Bounds from concavity in the Hubbard model on a chain with four-rings and four sites per cell at n = 1

Spin-½ electrons move on an infinite one-dimensional lattice with sites A, B, C and D in each cell. Each cell's bonds, with the far end's cell offset in brackets, are of three types:
  α: A–B, A–C, B–D, C–D
  β: A–A(1), D–D(1)
  γ: B–C(1)
Coordination numbers are 4 for A and D, and 3 for B and C.

  H = −Σ_bonds t T_ij + Σ_sites (U/2) q_i²,

with T_ij = Σ_σ (c†_iσ c_jσ + h.c.) and q_i = n_i − 1. Here t = 1 and U = 4. There is n = 1 electron per site, and e is the ground-state energy per site. What do energy bounds at other values of U prove about w = ⟨∂H/∂U⟩ per site, in any ground state at U = 4?

Bounds on e and w are rounded outwards (lower ones down, upper ones up). Gaps come from the printed numbers.

Here w = 0.25⟨q_i² on A and D⟩ + 0.25⟨q_i² on B and C⟩, averaged over equivalent terms. The ground state at U = 4 is a trial state at any other U, so e(U) ≤ e(4) + (U − 4)w. A lower bound at a larger U therefore limits w from below, and one at a smaller U from above.

Lower bounds come from Anderson's argument. In a symmetry-averaged state equivalent terms have equal means, so one cell of H has the same mean as any cluster operator h with the same total coefficient for each type of term. That mean is at least the lowest level of h over all particle numbers. The equivalent sites are A ~ D and B ~ C. The coefficients are optimized on the sites A0 B0 A1 C1, and then on A0 B0 C0 D0 A1 B1 C1 D1, there with T_ij and S_i·S_j allowed on further pairs (S_i the spin at i), in 3 s a point. Sites are named by position, so B1 is site B of cell 1. Upper bounds are from matrix-product states of bond dimension up to 56. The gap between the two is given relative to the energy that the upper bound gains over uncorrelated sites, filled at random so as to minimize just the on-site terms. These have energy 0.

At U = 4, with sites numbered from 1 as listed, the coefficients on four sites round to
  h = −4(T_12 + T_34)/2 − 2 T_13 − T_24 + 4(q_1² + q_3²)/2 + 4(q_2² + q_4²)/2.
With 0, 1, 2, … electrons the lowest levels are about 8.00, 2.44, −2.36, −4.11, −5.323, −4.11, −2.36, 2.44, 8.00. The proved minimum gives e ≥ −5.3235/4 ≥ −1.331.

At U = 8, the coefficients on four sites round to
  h = −4(T_12 + T_34)/2 − 2 T_13 − T_24 + 8(q_1² + q_3²)/2 + 8(q_2² + q_4²)/2.
The levels are about 16.00, 8.44, 2.03, −1.21, −3.770, −1.21, 2.03, 8.44, 16.00. The proved minimum gives e ≥ −3.7696/4 ≥ −0.943.

The table's other lower bounds, including all those on 8 sites, come from separate certificates that are not shown. Unless stated otherwise, what follows uses the better lower bound in each row.
U | lower bound, 4 sites | lower bound, 8 sites | upper bound | gap
0 | −2.062 | −1.781 | – | –
1 | −1.831 | −1.546 | – | –
2 | −1.636 | −1.341 | −1.073 | 25%
3 | −1.471 | −1.166 | – | –
4 | −1.331 | −1.022 | −0.781 | 31%
6 | −1.110 | −0.812 | – | –
8 | −0.943 | −0.667 | −0.473 | 41%
12 | −0.714 | −0.485 | – | –
16 | −0.568 | −0.378 | – | –

The chords from U = 4 are:
  to 0: w ≤ (−0.781 + 1.781)/4 ≤ 0.250
  to 1: w ≤ (−0.781 + 1.546)/3 ≤ 0.255
  to 2: w ≤ (−0.781 + 1.341)/2 ≤ 0.280
  to 3: w ≤ (−0.781 + 1.166) ≤ 0.385
  to 6: w ≥ (−0.812 + 0.781)/2 ≥ −0.016
  to 8: w ≥ (−0.667 + 0.781)/4 ≥ 0.028
  to 12: w ≥ (−0.485 + 0.781)/8 ≥ 0.037
  to 16: w ≥ (−0.378 + 0.781)/12 ≥ 0.033
So 0.037 ≤ w ≤ 0.250, from U = 12 and 0. The trial state has 0.117 (uncertified). With four sites the range is 0.017 to 0.321. The short chord to 6 is not the best, and over so small a step the gap 0.241 amounts to 0.12 in w.

At U = 2 the best chords go to 8 and 0: w ≥ (−0.667 + 1.073)/6 ≥ 0.067 and w ≤ (−1.073 + 1.781)/2 ≤ 0.354, against 0.177 in the trial state.
At U = 8 the best chords go to 16 and 4: w ≥ (−0.378 + 0.473)/8 ≥ 0.011 and w ≤ (−0.473 + 1.022)/4 ≤ 0.138, against 0.049 in the trial state.
These two ranges overlap, so they do not prove that w changes at all. Concavity also fills in the table: e(5) is at least the average of −1.022 and −0.812, so at least −0.917, and at most −0.781 + 1 × (0.250) ≤ −0.531.